Sharing out the kinetic energy in H₆⁵⁺ as a piece of the simple cubic lattice

Nuclei 1–6, each of charge 1, are fixed at (0,0,0), (0,0,1), (0,1,0), (0,1,1), (1,0,1) and (1,1,1), in units of 2. An electron in ℝ³, at distances r₁, …, r₆ from them, has H = −½Δ − 1/r₁ − … − 1/r₆ in atomic units. How well do fragments of fewer than 6 nuclei bound its ground energy E from below?

Bounds are rounded outwards (lower ones down, upper ones up). Gaps, and the percentages of them closed, come from the printed bounds.

The point group C₂v makes the sites within {1,3,5,6} and {2,4} equivalent. The distances are
site | to 1 | to 2 | to 3 | to 4 | to 5 | to 6
1 | 0 | 2 | 2 | 2.83 | 2.83 | 3.46
2 | 2 | 0 | 2.83 | 2 | 2 | 2.83

If H is an average of Hamiltonians with charges on fewer sites, E is at least the average of their ground energies, since H's ground state is a trial state for each of these fragments. If each fragment's weight is shared among its images under C₂v, it's enough to match the total charges 4 on {1,3,5,6} and 2 on {2,4}. Single atoms do best with charge 6 each and the weights 2/3 and 1/3, which gives E ≥ −18. For more sites, a search with linear programs picks weights, and charges in steps of 0.5. Beyond pairs it skips some sets of sites, favouring the most spread out. Pairs are certified in spheroidal coordinates, larger fragments by Birman–Schwinger.

With nearest-neighbour pairs:
−½Δ − 3/r₁ − 3/r₂ (sites 2 apart) ≥ −6.108, weight 2/3
−½Δ − 3/r₁ − 3/r₃ (sites 2 apart) ≥ −6.108, weight 1/3
The charges add up: (2/3)(3) + (1/3)(6) = 4 on {1,3,5,6}; (2/3)(3) = 2 on {2,4}. So E ≥ −(2/3)(6.108) − (1/3)(6.108) ≥ −6.108.

With all pairs:
−½Δ − 3/r₁ − 3/r₄ (sites 2.83 apart) ≥ −5.577, weight 2/3
−½Δ − 3/r₁ − 3/r₆ (sites 3.46 apart) ≥ −5.371, weight 1/3
The charges add up: (2/3)(3) + (1/3)(6) = 4 on {1,3,5,6}; (2/3)(3) = 2 on {2,4}. So E ≥ −(2/3)(5.577) − (1/3)(5.371) ≥ −5.509.

With triples:
−½Δ − 2/r₁ − 2/r₄ − 2/r₅ (sites 2.83, 2.83, 2.83 apart) ≥ −3.565, weight 1
Its images average to H, so E ≥ −3.565.

With quadruples:
−½Δ − 1/r₁ − 1.5/r₂ − 1.5/r₃ − 1.5/r₆ (sites 2, 2, 3.46, 2.83, 2.83, 2.83 apart) ≥ −2.920, weight 6/11
−½Δ − 1.5/r₁ − 2/r₂ − 2/r₃ − 2/r₆ ≥ −4.388, weight 2/11
−½Δ − 1.5/r₁ − 1.5/r₂ − 1.5/r₄ − 1.5/r₆ (sites 2, 2.83, 3.46, 2, 2.83, 2 apart) ≥ −3.445, weight 3/11
The charges add up: (6/11)(4) + (2/11)(5.5) + (3/11)(3) = 4 on {1,3,5,6}; (6/11)(1.5) + (2/11)(2) + (3/11)(3) = 2 on {2,4}. So E ≥ −(6/11)(2.920) − (2/11)(4.388) − (3/11)(3.445) ≥ −3.331.

All 6 nuclei together, with 13 Sturmian shells each, give −3.0336 ≤ E ≤ −3.0302 in 3.6 s. Gaps are measured from −3.0302.
fragments | site sets tried | lower | gap/(−E) | previous gap closed | added time
atoms | 2 | −18 | 494% | – | –
nearest-neighbour pairs | 3 | −6.108 | 102% | 79% | 90 ms
all pairs | 6 | −5.509 | 82% | 19% | 0.2 s
triples | 5 | −3.565 | 18% | 78% | 4.0 s
quadruples | 6 | −3.331 | 9.9% | 44% | 15 s

By weight, the chosen pairs are 3.04 apart, against 2.53 over all 15 pairs. Searching again without one pair and its equivalents takes −5.509 to −5.617 for {1,4} and −5.577 for {1,6}. The pair bound lets each fragment choose its own state, with these uncertified moments:
state | ⟨−½Δ⟩ | ⟨1/r⟩ at 1,3,5,6 | ⟨1/r⟩ at 2,4
{1,4}, charges 3, 3 | 4.41 | 1.66 | 1.66
{1,6}, charges 3, 3 | 4.48 | 1.64 | –
all 6 | 0.59 | 0.542 | 0.729
On average they pay 4.43 of kinetic energy for 9.94 of attraction, where the real state pays 0.59 for 3.6.

The nuclei repel by at least 6.198, so the −6.108 from nearest-neighbour pairs, unlike the atoms' bound, puts this geometry above −0.5, the energy of hydrogen and 5 distant bare nuclei.